Sobolev-type inequalities for a Coulomb-plus-cubic potential in three dimensions

(a) A particle in three dimensions has H = −∇² + V with V = r³ − 1/r (ħ²/2m = 1). E₀ is its lowest energy with angular momentum ℓ = 3. Bound E₀ from below by integrals over the classically allowed region.
(b) As in (a), with V = r³ − 6/r.

Bounds are rounded outwards (lower ones down, upper ones up), and integrals are rounded up. Gaps and percentages come from the rounded numbers as printed.

(a) Writing ψ = r³Yf(r), with Y a spherical harmonic, makes f a radial function in 9 dimensions, with ∇²f = f″ + 8f′/r and weight r⁸.

On the line, a well −v binds with energy at most κ², where κ^(2p − 1) = Cₚ∫vᵖ, C₁ = 1/2, C₂ = 3/16 and C₃ = 5/36 (Keller's sharp form of Sobolev's inequality). In the variable ln r, H ≥ μ says that the well r²(μ − V) binds with κ ≤ 7/2. V increases, so for μ = V(R) it is enough that Cₚ∫r^(2p − 1)(μ − V)ᵖ dr over (0, R) is at most (7/2)^(2p − 1).

With r = Rs, μ − V = a(1 − s³) + b(1/s − 1), where a = R³ and b = 1/R. Let Iₚ = ∫r^(2p − 1)(μ − V)ᵖ over (0, R).

I₁ = R²(3a/10 + b/2) = 3R⁵/10 + R/2. At R = 1.8, with each term rounded up, that is at most 5.669 + 0.9 = 6.569, within the allowed 7, so E₀ ≥ 1.8³ − 1/1.8 = 5936/1125 > 5.276.

I₂ = R⁴(9a²/140 + 5ab/42 + b²/12) = 9R¹⁰/140 + 5R⁶/42 + R²/12. At R = 2.245, with each term rounded up, that is at most 209.1 + 15.3 + 0.5 = 224.9, within the allowed 686/3, so E₀ ≥ 2.245³ − 1/2.245 > 10.869.

I₃ = R⁶(a³/60 + 13a²b/330 + 4ab²/105 + b³/60) = R¹⁵/60 + 13R¹¹/330 + 4R⁷/105 + R³/60. At R = 2.26, with each term rounded up, that is at most 3416 + 310 + 12 + 1 = 3739, within the allowed 151263/40, so E₀ ≥ 2.26³ − 1/2.26 > 11.100.

Upper bound. The mean energy of any trial state is at least E₀. The state f = e^(−a²r²/2) has ⟨rⁿ⁺²⟩/⟨rⁿ⟩ = (n + 9)/(2a²) and ⟨r⟩ = 128/(35√π·a), and kinetic energy 9a²/2. So ⟨H⟩ = 9a²/2 + 128/(7√π·a³) − 32a/(35√π), which has a minimum near a = 1.29, and a = 32/25 gives E₀ ≤ 4608/625 + 15625/(1792√π) − 1024/(875√π) < 11.632.

So 11.100 ≤ E₀ ≤ 11.632, a gap of 7.1% of the kinetic energy (7.50). Numerically (uncertified) E₀ ≈ 11.6159. On the same scale the lower bounds 5.276, 10.869 and 11.100 miss it by 85%, 10% and 6.9%, and the upper by 0.21%.

(b) With r = Rs, μ − V = a(1 − s³) + b(1/s − 1), where a = R³ and b = 6/R.

I₁ = R²(3a/10 + b/2) = 3R⁵/10 + 3R. At R = 1.5, with each term rounded up, that is at most 2.279 + 4.5 = 6.779, within the allowed 7, so E₀ ≥ 1.5³ − 6/1.5 = −5/8 = −0.625.

I₂ = R⁴(9a²/140 + 5ab/42 + b²/12) = 9R¹⁰/140 + 5R⁶/7 + 3R². At R = 2.155, with each term rounded up, that is at most 138.9 + 71.6 + 14 = 224.5, within the allowed 686/3, so E₀ ≥ 2.155³ − 6/2.155 > 7.2236.

I₃ = R⁶(a³/60 + 13a²b/330 + 4ab²/105 + b³/60) = R¹⁵/60 + 13R¹¹/55 + 48R⁷/35 + 18R³/5. At R = 2.185, with each term rounded up, that is at most 2059 + 1281 + 327 + 38 = 3705, within the allowed 151263/40, so E₀ ≥ 2.185³ − 6/2.185 > 7.6856.

Upper bound. The state f = e^(−a²r²/2) has ⟨rⁿ⁺²⟩/⟨rⁿ⟩ = (n + 9)/(2a²) and ⟨r⟩ = 128/(35√π·a), and kinetic energy 9a²/2. So ⟨H⟩ = 9a²/2 + 128/(7√π·a³) − 192a/(35√π), which has a minimum near a = 1.36, and a = 34/25 gives E₀ ≤ 5202/625 + 250000/(34391√π) − 6528/(875√π) < 8.2154.

So 7.6856 ≤ E₀ ≤ 8.2154, a gap of 6.4% of the kinetic energy (8.30). Numerically (uncertified) E₀ ≈ 8.21181. On the same scale the lower bounds −0.6250, 7.2236 and 7.6856 miss it by 106%, 12% and 6.3%, and the upper by 0.043%.